Combining N-representability conditions on a budget: 8 electrons in 8 orbitals of methyl vinyl ketone with its C3–O bond stretched to 2.30 Å

Methyl vinyl ketone (C₄H₆O, SMILES C=CC(C)=O, with its heavy atoms numbered from the left), with its C3–O bond stretched from 1.21 to 2.30 Å. Its heavy atoms lie in the xy plane. Bond lengths in Å: C1–C2 1.33; C2–C3 1.48. We keep 8 electrons in 8 atom-centred combinations of RHF/6-31G orbitals, and freeze the other 30. They are 1 = sp(C2→C3), 2 = sp(C3→C2), 3 = p(O), 4 = pz(C1), 5 = pz(C2), 6 = sp(C3→O), 7 = p(O→C3), 8 = pz(C3).

H = Σ h_pq E_pq + ½ Σ (pq|rs)(E_pq E_rs − δ_qr E_ps), where E_pq = a_p†a_q + b_p†b_q, and a and b annihilate up and down electrons. Our bounds are for this finite model, defined by these rounded integrals, with h_pq = h_qp, (pq|rs) = (qp|rs) = (rs|pq) and all others zero. Repulsion integrals under 2 were replaced by their mean field. All energies are in millihartree.
h11 = −2856, h22 = −3047, h33 = −2560, h44 = −1892, h55 = −2507, h66 = −2983, h77 = −2632, h88 = −2762, h12 = −495, h13 = −3, h16 = −59, h17 = −8, h23 = 4, h26 = −169, h27 = 3, h36 = 5, h37 = 5, h45 = −120, h48 = 5, h58 = −86, h67 = −57
(11|11) = 814, (11|22) = 507, (11|33) = 169, (11|44) = 314, (11|55) = 617, (11|66) = 343, (11|77) = 176, (11|88) = 377, (22|22) = 815, (22|33) = 211, (22|44) = 229, (22|55) = 378, (22|66) = 565, (22|77) = 227, (22|88) = 618, (33|33) = 782, (33|44) = 149, (33|55) = 154, (33|66) = 275, (33|77) = 710, (33|88) = 221, (44|44) = 615, (44|55) = 331, (44|66) = 202, (44|77) = 150, (44|88) = 201, (55|55) = 624, (55|66) = 278, (55|77) = 160, (55|88) = 308, (66|66) = 680, (66|77) = 301, (66|88) = 559, (77|77) = 798, (77|88) = 236, (88|88) = 621
(12|12) = 14, (15|15) = 69, (16|16) = 9, (18|18) = 3, (25|25) = 3, (26|26) = 48, (28|28) = 66, (37|37) = 40, (45|45) = 6, (58|58) = 4, (67|67) = 6, (68|68) = 73
(11|12) = 18, (11|16) = −42, (11|17) = −4, (11|23) = 4, (11|26) = 28, (11|27) = 5, (11|36) = −2, (11|37) = −2, (11|45) = −20, (11|58) = −3, (22|12) = 18, (22|23) = 7, (22|26) = 33, (22|27) = 8, (22|45) = −6, (22|58) = −3, (22|67) = −8, (33|12) = −2, (33|13) = −4, (33|16) = 11, (33|26) = −3, (33|27) = −2, (33|58) = −2, (33|67) = −22, (44|12) = −2, (44|16) = −6, (44|26) = 17, (44|36) = −2, (44|37) = −2, (44|45) = −12, (44|58) = −2, (55|16) = −31, (55|17) = −3, (55|23) = 2, (55|26) = 22, (55|27) = 3, (55|36) = −2, (55|37) = −2, (55|45) = −13, (55|58) = −8, (66|12) = −10, (66|16) = 28, (66|26) = 8, (66|27) = −2, (66|45) = −2, (66|58) = −11, (66|67) = 2, (77|12) = −3, (77|13) = −4, (77|16) = 12, (77|26) = −4, (77|27) = −2, (77|58) = −2, (77|67) = −25, (88|16) = 13, (88|23) = 4, (88|26) = 15, (88|27) = 4, (88|45) = −3, (88|58) = −9, (88|67) = −4
(12|16) = −3, (12|26) = 7, (12|58) = 5, (14|15) = −6, (15|18) = 6, (15|25) = 4, (15|28) = 19, (15|56) = −6, (15|68) = 10, (16|26) = −6, (16|45) = 2, (18|25) = 2, (18|28) = 4, (18|68) = 6, (25|28) = 6, (25|68) = 4, (26|27) = −2, (26|36) = −2, (26|37) = −2, (26|58) = 2, (26|67) = −2, (28|56) = −2, (28|68) = 36, (36|37) = −2, (56|68) = −4

What is the best lower bound on the energy E of the lowest singlet that we can find, if the conditions that we add to P, Q and G may cost 2000 in all? The variational 2-RDM (two-electron reduced density matrix) lower bound, or bootstrap, is a semidefinite program. Its unknowns are the one- and two-body moments (expectation values), and it minimizes ⟨H⟩ under conditions that the true state meets. The moments that it finds, the minimizer, need not be those of any state. They can be taken real, and averaged over spin rotations and the changes of orbitals' signs that leave H unchanged. We start with the sum rules ⟨N⟩ = 8, ⟨E_pq N⟩ = 8⟨E_pq⟩ and ⟨S²⟩ = 0, and with ⟨O†O⟩ ≥ 0 for every O that removes two electrons (the P condition), adds two (Q) or moves one (G).

For orbital 1, say, n1 = E11, q1 = n1 − 1, S1 is its spin, and s1 projects on single occupation. A configuration lists the number of electrons in each orbital. The upper bound comes from a trial state, here the lowest singlet eigenvector, at −13660.086. Its main configurations, with their weights rounded down, are 11111111 30.0%, 20111111 11.3%, 02111111 10.4%, 11102111 5.9%, 11120111 5.2%, 11111021 3.8%. Numbers are computed in floating point unless they are called proved. Proved bounds are rounded outwards. Unproved energies and gains can be off by 1 in their last digit, as we round them so that they add up. Working uses the printed numbers, an expectation value given without working uses the unrounded moments, and a 0 may be a small number rounded.

P, Q and G give −13697.311, which leaves a gap of 37.225. We show a few of the moments, rounded, in units of 10⁻³. We mostly pick ones that differ a lot from the trial state's, or that a test below depends on.
moment | meaning | trial state | minimizer
q3 | excess electrons in p(O) | 0 | 174
q8 | excess electrons in pz(C3) | 2 | −199
s3 | p(O) singly occupied | 999 | 807
q3q7 | excess electrons in p(O) times excess electrons in p(O→C3) | 0 | −121
q5q8 | excess electrons in pz(C2) times excess electrons in pz(C3) | −103 | −143
S4·S8 | spin correlation of pz(C1) and pz(C3) | 130 | 61
E85 | an electron from pz(C2) to pz(C3) | 451 | 493
Against the trial state, the minimizer changes the terms of H that move no electrons by −44.02. Among the others, it saves most on moving an electron from pz(C2) to pz(C3) (−9.48).

Erdahl's T1 condition is ⟨O†O + OO†⟩ ≥ 0 for any sum O of products of three annihilators. The three-body terms cancel. T2 is like T1, but for products of a creator followed by two annihilators. The negative eigenvalues of the whole T1 matrix, over spin orbitals, add up to −1294 in those units, with most weight on products of the orbitals 458 (9%), 367 (8%), 337 (6%) and 678 (4%). Those of T2 add up to −4307, led by 7†67 (2%), 3†68 (2%), 8†37 (2%) and 6†36 (2%).

To find the numbered tests, we scan thousands of simple inequalities at the minimizer, and pick a few that it breaks, favouring short ones with a large estimated gain.

(1) X = q3 + q6 + q7, the electrons in p(O), sp(C3→O) and p(O→C3) less 3, takes integer values, so X² ≥ X.
⟨X⟩ = ⟨q3 + q6 + q7⟩ = 174 + 104 + 53 = 331
⟨X²⟩ = ⟨3 − s3 − s6 − s7 + 2 q3q6 + 2 q3q7 + 2 q6q7⟩ = 3000 − 807 − 810 − 773 + 2(44) + 2(−121) + 2(−128) = 200
⟨½X(X − 1)⟩ = ½(200) − ½(331) = −65.5, which is impossible. The trial state gives 1.7.

(2) An odd number of electrons in pz(C1), pz(C2) and pz(C3) leaves a net spin. With Y = q4 + q5 + q8 and T = S4 + S5 + S8, Y + 2Tz is odd, so its square is at least 1, and averaging over rotations gives 3Y² + 4T² ≥ 3.
⟨Y²⟩ = ⟨3 − s4 − s5 − s8 + 2 q4q5 + 2 q4q8 + 2 q5q8⟩ = 3000 − 742 − 660 − 725 + 2(−219) + 2(10) + 2(−143) = 169
⟨T²⟩ = ⟨¾ s4 + ¾ s5 + ¾ s8 + 2 S4·S5 + 2 S4·S8 + 2 S5·S8⟩ = ¾(742) + ¾(660) + ¾(725) + 2(−405) + 2(61) + 2(−198) ≈ 511
⟨3Y² + 4T² − 3⟩ = 3(169) + 4(511) − 3000 = −449, which is impossible. The trial state gives 27.

(3) An odd number of electrons in sp(C3→O) and p(O→C3) leaves a net spin. With Y = 2 q3 + q6 + q7 − 1 and T = S6 + S7, Y + 2Tz is odd, so 3Y² + 4T² ≥ 3.
⟨Y²⟩ = ⟨7 − 4 q3 − 2 q6 − 2 q7 − 4 s3 − s6 − s7 + 4 q3q6 + 4 q3q7 + 2 q6q7⟩ = 7000 − 4(174) − 2(104) − 2(53) − 4(807) − 810 − 773 + 4(44) + 4(−121) + 2(−128) = 615
⟨T²⟩ = ⟨¾ s6 + ¾ s7 + 2 S6·S7⟩ = ¾(810) + ¾(773) + 2(−533) ≈ 121
⟨3Y² + 4T² − 3⟩ = 3(615) + 4(121) − 3000 = −671, which is impossible. The trial state gives 905. Mixing in 671/1576 ≈ 43% of the trial state would repair it, so alone it can close at most that much of the gap.

(4) X = −q4 − q5 − q8, or 3 less the electrons in pz(C1), pz(C2) and pz(C3), takes integer values, so X² ≥ X.
⟨X⟩ = ⟨−q4 − q5 − q8⟩ = −(−92) − (−7) − (−199) = 298
⟨X²⟩ = ⟨3 − s4 − s5 − s8 + 2 q4q5 + 2 q4q8 + 2 q5q8⟩ = 3000 − 742 − 660 − 725 + 2(−219) + 2(10) + 2(−143) = 169
⟨½X(X − 1)⟩ = ½(169) − ½(298) = −64.5, which is impossible. The trial state gives 0.9.

T2′ extends T2 by letting each of its two squares add its own single annihilators, on any of the same orbitals, to O. Braces limit O to some orbitals. Three sets in braces give the orbitals for each of O's three factors. We can ask that a few orbitals have a positive reduced density matrix, with only the electron numbers and spins that the other orbitals can complete. Its higher moments are new unknowns, shared with any other condition on those orbitals.
A condition's cost is its number of Lagrange multipliers: one for an equation or inequality, and r(r + 1)/2 for each spin block with r rows, which makes 6304 for P, Q and G. Its least eigenvalue is that of its matrix at the current minimizer, in the moments' units, with a row for each distinct product of operators. Its gain is the rise in the bound when we add it and solve again. A density matrix has a row for each allowed state. Higher moments are chosen to make the least eigenvalue as large as possible, even where kept conditions share them.
These are the candidates, each tried on its own. Some come from the tests. The others are of types drawn at random, with any orbitals picked from many choices for a large estimated gain, at this minimizer or at the one with another candidate added.
condition | cost | least eigenvalue | gain
(a) (3) alone | 1 | – | 0.638
(b) (4) for every choice of orbitals | 56 | – | 5.561
(c) density matrix of {4,5,8} | 105 | −2.2 | 8.426
(d) T1 on {4,5}{4,6,8}{5,6,8} | 181 | −35 | 7.496
(e) T1 on {1,2,4,5,8} | 875 | −35 | 9.631
(f) density matrix of {3,6,7,8} | 945 | −1.3 | 19.186
(g) T2′ on {3,6,7}†{3,6}{2,6,7} | 981 | −35 | 3.692
(h) T1 on {1,5,6}{2,5,8}{4,5,6,8} | 1299 | −19 | 6.795

Do the gains add? We try some pairs.
conditions | cost | sum of their gains | gain together
(a) and (e) | 876 | 10.269 | 9.631
(b) and (c) | 161 | 13.987 | 8.426
(b) and (f) | 1001 | 24.747 | 19.258
(b) and (g) | 1037 | 9.253 | 9.294
(b) and (h) | 1355 | 12.356 | 10.004
(c) and (d) | 286 | 15.922 | 8.463
(c) and (g) | 1086 | 12.118 | 11.873
(c) and (h) | 1404 | 15.221 | 12.150
(d) and (e) | 1056 | 17.127 | 9.689
(d) and (g) | 1162 | 11.188 | 10.713
(e) and (f) | 1820 | 28.817 | 21.439
(g) and (h) | 2280 | 10.487 | 9.255
Of these pairs, (c) and (d) overlap most, by 7.459. (b) and (g) help each other most, by 0.041.

These are all the combinations that fit the budget and leave no room for another candidate.
conditions | cost | sum of their gains | gain together
(a), (b), (c), (d) and (e) | 1218 | 31.752 | 10.315
(a), (b), (c), (d) and (f) | 1288 | 41.307 | 21.053
(a), (b), (c), (d) and (g) | 1324 | 25.813 | 12.002
(a), (b), (c), (d) and (h) | 1642 | 28.916 | 12.182
(a), (b), (c), (e) and (f) | 1982 | 43.442 | 21.923
(a), (b), (e) and (g) | 1913 | 19.522 | 13.336
(a), (b), (f) and (g) | 1983 | 29.077 | 19.284
(a), (c), (e) and (g) | 1962 | 22.387 | 13.913
We keep (a), (b), (c), (e) and (f). Adding up the separate gains would have made the same choice.

The gap is now 15.302. What is still wrong with the minimizer?
moment | meaning | trial state | minimizer
q3 | excess electrons in p(O) | 0 | 30
s3 | p(O) singly occupied | 999 | 964
S4·S7 | spin correlation of pz(C1) and p(O→C3) | −104 | −68
E61 | an electron from sp(C2→C3) to sp(C3→O) | 173 | 189
E85 | an electron from pz(C2) to pz(C3) | 451 | 469
Against the trial state, the minimizer changes the terms of H that move no electrons by −12.71. Among the others, it saves most on moving an electron from pz(C2) to pz(C3) (−4.27), then an electron from sp(C2→C3) to sp(C3→O) (−3.13), then an electron from sp(C3→O) to p(O→C3) (−2.67).

The negative eigenvalues of T1 add up to −581, led by 678 (6%), 367 (5%), 345 (4%) and 128 (4%). Those of T2 add up to −2281, led by 7†12 (2%), 8†67 (2%), 6†12 (1%) and 3†67 (1%).

Leaving out each addition in turn would lose 0.000, 0.000, 0.484, 0.879 and 11.639. So (4) for every choice of orbitals, for one, could now be dropped. For comparison, P, Q and G would leave 14.553 with all of T1 at a cost of 15792, or 10.361 with all of T2′ at a cost of 164856.

For the conditions that we kept, the Lagrange multipliers write H as a constant plus terms with nonnegative expectation values (a sum-of-squares certificate, too long to print). Rounding them and the trial state, checking in exact arithmetic and rounding the result outwards proves −13675.389 ≤ E ≤ −13660.086.
Evaluating the certificate in the trial state shows where the remaining gap is, rounded so as to add up: 1.682 in P, 1.280 in Q, 8.870 in G, 0.344 in the density matrix of {4,5,8}, 1.384 in T1 on {1,2,4,5,8} and 1.742 in the density matrix of {3,6,7,8}. The other conditions have under 0.001 each.